Temple's bound with a proved gap for a 15-site piece of the square lattice in the Hubbard model

The sites, with one orbital each, lie on a square grid:

 1   2       3   4
 5   6   7   8   9
10  11      12  13
14  15

The 19 nearest-neighbour bonds are 1–2, 3–4, 5–6–7–8–9, 10–11, 12–13, 14–15, 1–5, 2–6, 3–8, 4–9, 5–10, 6–11, 8–12, 9–13, 10–14 and 11–15. The Hamiltonian is H = −t Σ hᵢⱼ + U Σ nᵢ↑nᵢ↓, where hᵢⱼ = Σσ (c†ᵢσ cⱼσ + h.c.) hops along a bond. Here t = 1 and U = 4, so energies are in units of t.

With five electrons and total spin 1/2, this finite lattice model has 27,300 multiplets, with energies E₀ ≤ E₁ ≤ …. We bound E₀ from both sides, using only products of the Hamiltonian with vectors.

Bounds are rounded outwards: lower ones (including Temple's ρ) down, and upper ones (the mean energies) up. Differences and percentages come from the printed numbers.

Temple's inequality says that a state with mean energy m and variance σ² gives E₀ ≥ m − σ²/(ρ − m), provided that m < ρ ≤ E₁. It follows from ⟨(H − E₀)(H − ρ)⟩ ≥ 0. A Ritz value for E₁ is an upper bound, so it can't serve as ρ. But the repulsion is positive, so no level Eⱼ falls as U grows, and at U = 0 all are known. The one-electron levels are ±2.743, ±2.490, ±1.667, ±1.027, ±1, ±0.539, ±0.389 and 0. Listing their occupations from the lowest up, the free doublets begin:

level | occupations | energy
E₀ | 221 | −12.133
E₁ | 2201 | −11.493
E₂ | 22001 | −11.466
E₃ | 212 | −11.310
E₄ | 122 | −11.057
E₅ | 220001 | −11.005
E₆ | 2200001 | −10.855
E₇–E₈ | 2111 | −10.670

The free E₁ gives ρ = −11.494, but at U = 4 the best trial state has m = −11.0852007, which is above it. So start from E₇ ≥ −10.671 and raise U in steps, with the start and the steps planned from the numerical low spectrum up to the final U. Eⱼ ≥ x means that at most j levels lie below x, so finding i of them in a window under x leaves at most j − i below the window, there and at all larger U. Residuals verify each value to 10⁻⁴ (0.7 s in all, without the planning).

U | known | eigenvalues found below that | conclusion
0.4 | E₇ ≥ −10.671 | −10.6861 | E₆ ≥ −10.687
0.7 | E₆ ≥ −10.687 | −10.6998, −10.7885 | E₄ ≥ −10.789
1.35 | E₄ ≥ −10.789 | −10.7953 | E₃ ≥ −10.796
2 | E₃ ≥ −10.796 | −10.8015, −10.80495 | E₁ ≥ −10.806

So ρ = −10.806 is valid at U = 4, whereas such a chain from E₅ or E₆ is estimated to end near −11.06 or −10.95. The trial states are Lanczos vectors grown from the free ground doublet, which has Σ⟨nᵢ↑nᵢ↓⟩ = 0.01182 + 0.01555 + 2×0.01332 + 2×0.01084 + 0.03612 + 0.06858 + 0.00980 + 0.08535 + 0.04820 + 0.04080 + 0.04105 + 0.01498 + 0.01458 = 0.43515, and so m ≈ −12.133 + 4×0.43515. The tridiagonal matrix begins with −10.39, −1.88, 1.01, 2.69, 0.66 on its diagonal and 2.32, 3.39, 6.63, 4.76 beside it. Lehmann's bound is Temple's for the vector of the same Krylov space that makes it highest. Widths are shares of the 0.693 that m gains in all.

Lanczos steps | m ≥ E₀ | σ² | ρ − m | Temple | width | Lehmann | width
0 | −10.392 | 5.38 | −0.414 | no bound | – | no bound | –
1 | −10.983 | 0.703 | 0.177 | −15.0 | 580% | −14.7 | 536%
2 | −11.048 | 0.256 | 0.242 | −12.11 | 153% | −11.82 | 111%
3 | −11.074 | 0.0599 | 0.268 | −11.30 | 33% | −11.25 | 25%
4 | −11.0805 | 0.0249 | 0.2745 | −11.172 | 13% | −11.139 | 8.4%
6 | −11.0840 | 0.00409 | 0.2780 | −11.099 | 2.2% | −11.0922 | 1.2%
8 | −11.084776 | 0.00129 | 0.278776 | −11.0895 | 0.68% | −11.0868 | 0.29%
10 | −11.08505 | 0.000581 | 0.27905 | −11.0872 | 0.31% | −11.08576 | 0.10%
12 | −11.08516 | 0.000200 | 0.27916 | −11.08588 | 0.10% | −11.08542 | 0.038%
15 | −11.0852007 | 0.00001715 | 0.2792007 | −11.085263 | 0.0090% | −11.085230 | 0.0042%

Taking E₀ ≈ −11.0852007, after three steps the upper bound is off by 0.011 and Temple's by 0.21. The inequality allows the admixed states to sit at ρ, 0.279 above E₀, while their typical excitation energy σ²/(m − E₀) is 0.0599/0.011 ≈ 5.4. The numerical E₁ ≈ −10.432 in place of ρ would narrow Temple's last bracket by a factor of 2.34. Temple's last bound is −11.085263, and Lehmann's best gives −11.085230 ≤ E₀ ≤ −11.0852007. This doublet is nondegenerate, with the next at least 0.2792007 higher.